A four-state model of the dipole moment μ_z of GeAs, bounded by hand

GeAs has a bond of 2.26 Å, with z pointing from Ge to As. Take the Coulomb Hamiltonian Ĥ of 9 electrons (56 more are frozen) in 8 orbitals: 13σ² 14σ² 15σ² 7π³ of Hartree–Fock (ROHF) in cc-pVTZ, and the 3 virtual combinations closest to the STO-3G space. A is the dipole moment μ_z, Σqz over all charges q, about the centre of nuclear charge (in D).

Keep only the ROHF determinant Φ and the normalized parts 7π² → 8π² of ĤΦ, 7π → 8π of AΦ and 15σ 7π → 8π 16σ of ĤΦ. In that order, rounding defines a finite model. With rows separated by semicolons, the energy above Φ's, in 0.01 Eh, is
H = [0, 10, 0, 12; 10, 52, 10, 13; 0, 10, 30, 7; 12, 13, 7, 77],
and A = −1.527 + 0.1B, with
B = [0, 0, 75, 0; 0, 85, 84, 0; 75, 84, 44, 69; 0, 0, 69, 42].
Enclose ⟨B⟩ in the lowest eigenvector ψ of H, whose eigenvalue is E₀. Bounds are rounded outwards.

The bounds on s² and 2sΔ, and the second proof's energy U, are rounded up before they are used. Widths and the percentage come from the printed numbers.

Without its first row and column, H has Gershgorin discs that start at 52 − 10 − 13 = 29, 30 − 10 − 7 = 13 and 77 − 13 − 7 = 57. By interlacing, its second eigenvalue is at least β = 13. The discs of B give −184 ≤ B ≤ 272. A trial vector with mean energy U and variance σ² is within an angle of ψ whose sine s obeys s² ≤ σ²/(σ² + (β − U)²). If B has mean b and variance Δ² in it, splitting ψ along and across it gives b − 2sΔ − s²(b + 184) ≤ ⟨B⟩ ≤ b + 2sΔ + s²(272 − b).

Φ itself has U = b = 0, σ² = 10² + 12² = 244 and Δ² = 75² = 5625. So s² ≤ 244/(244 + 13²) ≈ 0.591, 2sΔ ≤ 116, and ⟨B⟩ lies in [−225, 277].

First-order perturbation theory gives (1, −10/52, 0/30, −12/77), and 20 times that rounds to v = (20, −4, 0, −3). Then v·v = 425, Hv = (−76, −47, −61, −43) and Bv = (0, −340, 957, −126), so U = −1203/425 ≈ −2.8306, σ² = 13555/425 − U² ≈ 23.882, b = 1738/425 ≈ 4.089 and Δ² = 1047325/425 − b² ≈ 2448. So s² ≤ 23.882/(23.882 + 15.831²) ≈ 0.0871, 2sΔ ≤ 29.3, and ⟨B⟩ lies in [−42, 57].

Correcting each entry but the first by its residual over H_ii − U gives (20, −4 + 58.3/54.8, 61/32.8, −3 + 51.5/79.8), and 5 times that rounds to v = (100, −15, 9, −12). Then v·v = 10450, Hv = (−294, 154, 36, 144) and Bv = (675, −519, 5808, 117), so U = −33114/10450 ≈ −3.16880, σ² = 132184/10450 − U² ≈ 2.6079, b = 126153/10450 ≈ 12.072 and Δ² = 34471539/10450 − b² ≈ 3153. So s² ≤ 2.6079/(2.6079 + 16.169²) ≈ 0.00988, 2sΔ ≤ 11.2, and ⟨B⟩ lies in [−2, 26].

A second proof needs no gap. If H + λB − L is positive, its mean in ψ gives λ⟨B⟩ ≥ L − E₀ ≥ L − U, with U = −3.168 from the last v. Each L is just under the lowest eigenvalue of H + λB, found numerically, at the best of 12 round λ of each sign. For λ = 0.02 and L = −3.026 that matrix is [3.026, 10, 1.5, 12; 10, 56.726, 11.68, 13; 1.5, 11.68, 33.906, 8.38; 12, 13, 8.38, 80.866]. Eliminating from the last row up, exactly but shown rounded, leaves [1.2453, 8.0709, 0.2565; 8.0709, 54.6361, 10.3328; 0.2565, 10.3328, 33.0376], then [1.2433, 7.9907; 7.9907, 51.4044], and finally 1.2433 − 7.9907²/51.4044 ≈ 0.001. All pivots are positive, so ⟨B⟩ ≥ (−3.026 + 3.168)/0.02 = 7.1.

For λ = −0.02 and L = −3.455 that matrix is [3.455, 10, −1.5, 12; 10, 53.755, 8.32, 13; −1.5, 8.32, 32.575, 5.62; 12, 13, 5.62, 79.615]. Eliminating from the last row up, exactly but shown rounded, leaves [1.6463, 8.0406, −2.3471; 8.0406, 51.6323, 7.4023; −2.3471, 7.4023, 32.1783], then [1.4751, 8.5805; 8.5805, 49.9294], and finally 1.4751 − 8.5805²/49.9294 ≈ 0.0005. All pivots are positive, so ⟨B⟩ ≤ (−3.455 + 3.168)/(−0.02) = 14.35.

The second proof's interval is 3.9 times narrower than the first proof's best. Together they put ⟨B⟩ in [7.1, 14.35], and this model's ⟨A⟩ in [−0.817, −0.092] D. Diagonalization (uncertified) gives E₀ = −3.201, a second eigenvalue of 26.6 against β = 13, and ⟨B⟩ = 10.765, of whose size the width is 67%. With all ²B₂ states of these orbitals, ⟨A⟩ would be −0.88; the bounds cover neither the truncation nor the rounding.